Free energy of a spin-1/2 Heisenberg cluster on a Möbius ladder of 4 rungs

Quantum spins a, b, c, d, e, f, g, h of size 1/2 have H = ΣJ S·S′ = a·b + a·e + a·h + b·c + b·f + c·d + c·g + d·e + d·h + e·f + f·g + g·h. With ħ and Boltzmann's constant 1, bound F = −T ln Z at T = 1.

Bounds are rounded outwards (lower ones down, upper ones up), and the gaps between them come from the printed numbers.

There are 2⁸ = 256 states. With X = S(S + 1) = 3/4, the means mₙ of Hⁿ over them are m₁ = 0, m₂ = ΣJ²XX′/3 = (12×(3/4)²)/3 = 9/4 and, with no triangles, m₃ = −ΣJ³XX′/6 = −(12×(3/4)²)/6 = −9/8. Exact integer traces give the next ones as 441/32, −555/32, 4131/32, −32949/128.

Adding angular momenta, b·(a + f) ≥ −1, e·(a + d + f) ≥ −5/4, h·(a + d + g) ≥ −5/4, c·(b + d + g) ≥ −5/4 and f·g ≥ −3/4, so H ≥ −11/2. Parallel spins give the ceiling 3.

Z/256 is the mean over the spectrum of φ(x) = exp(−x), whose derivatives alternate in sign. A Gauss, Radau or Lobatto rule replaces the spectrum by a few weighted nodes with the same first K moments. It fixes none, one or both of those two ends as nodes, and the others are the roots of an orthogonal polynomial. By Hermite's remainder it overestimates Z if it has a node at −11/2, and otherwise underestimates it.
K = 2: Radau gives (9/130) φ(−11/2) + (121/130) φ(9/22) ≈ 16.94 + 0.62, so F ≥ −8.411.
   Radau gives (4/5) φ(−3/4) + (1/5) φ(3) ≈ 1.6936 + 0.0100, so F ≤ −6.077.
K = 3: Lobatto gives (99/3349) φ(−11/2) + 0.8290 φ(−6/19) + (101/714) φ(3) ≈ 7.233 + 1.137 + 0.007, so F ≥ −7.671.
   Gauss, from the roots of 4x² + 2x − 9, gives 0.4178 φ((−1 − √37)/4) + 0.5822 φ((−1 + √37)/4) ≈ 2.455 + 0.163, so F ≤ −6.507.
K = 4: Radau, from the roots of 808x² − 234x − 1557, gives 0.010798 φ(−11/2) + 0.5246 φ(−1.251) + 0.4646 φ(1.540) ≈ 2.642 + 1.833 + 0.100, so F ≥ −7.066.
   Radau, from the roots of 88x² + 160x − 111, gives 0.2493 φ(−2.354) + 0.67575 φ(0.5358) + (29/387) φ(3) ≈ 2.625 + 0.395 + 0.004, so F ≤ −6.651.
K = 5: Lobatto, from the roots of 40104x² + 44444x − 59577, gives 0.0047996 φ(−11/2) + 0.3318 φ(−1.893) + 0.6029 φ(0.7848) + 0.06049 φ(3) ≈ 1.174 + 2.203 + 0.275 + 0.003, so F ≥ −6.842.
   Gauss, from the roots of 696x³ + 676x² − 3925x − 738, gives 0.14533 φ(−2.8310) + 0.5995 φ(−0.1833) + 0.2552 φ(2.043) ≈ 2.4651 + 0.7201 + 0.0331, so F ≤ −6.714.
K = 6: Radau, from the roots of x³ − 0.06195x² − 5.340x + 0.9306, gives 0.002419 φ(−11/2) + 0.2166 φ(−2.364) + 0.59377 φ(0.17492) + 0.1872 φ(2.251) ≈ 0.592 + 2.303 + 0.498 + 0.020, so F ≥ −6.773.
   Radau, from the roots of x³ + 3.0055x² − 1.9407x − 3.6263, gives 0.078932 φ(−3.2596) + 0.43294 φ(−0.9353) + 0.44304 φ(1.189) + 0.045092 φ(3) ≈ 2.055 + 1.103 + 0.135 + 0.002, so F ≤ −6.737.

Twenty traces took 0.03 s. Gaps are relative to −T ln 256 − F, which is 1.20 at the last row's midpoint, and K = 11 is skipped.
K | F ≥ | F ≤ | gap
6 | −6.773 | −6.737 | 3.0%
7 | −6.7492 | −6.7424 | 0.57%
8 | −6.7458 | −6.7442 | 0.13%
9 | −6.74473 | −6.74448 | 0.021%
10 | −6.744626 | −6.744577 | 0.0041%
12 | −6.74458880 | −6.74458780 | 8.3×10⁻⁵%
For the lower bound at K = 6, the bond-by-bond floor −9 gives −6.891, and the floor −4.39 from a certified diagonalization gives −6.757.

The susceptibility has χT = tr M²e^(−H/T)/Z, with M = ΣSᶻ. The same rules bound that trace, on the spectrum weighted by M², and it is divided by the opposite bound on Z. The mean of M² over all states is ΣX/3 = 2, that of M²H is (2/9)ΣJXX′ = 3/2, and higher powers of H give 21/4, 123/16, 245/8, 427/8. With K = 12:
T | F ≥ | F ≤ | χT ≥ | χT ≤
4 | −22.473 | −22.472 | 1.648 | 1.649
2 | −11.689 | −11.688 | 1.347 | 1.348
1 | −6.745 | −6.744 | 0.894 | 0.895
1/2 | −4.892 | −4.890 | 0.430 | 0.432
1/4 | −4.54 | −4.42 | 0.06 | 0.13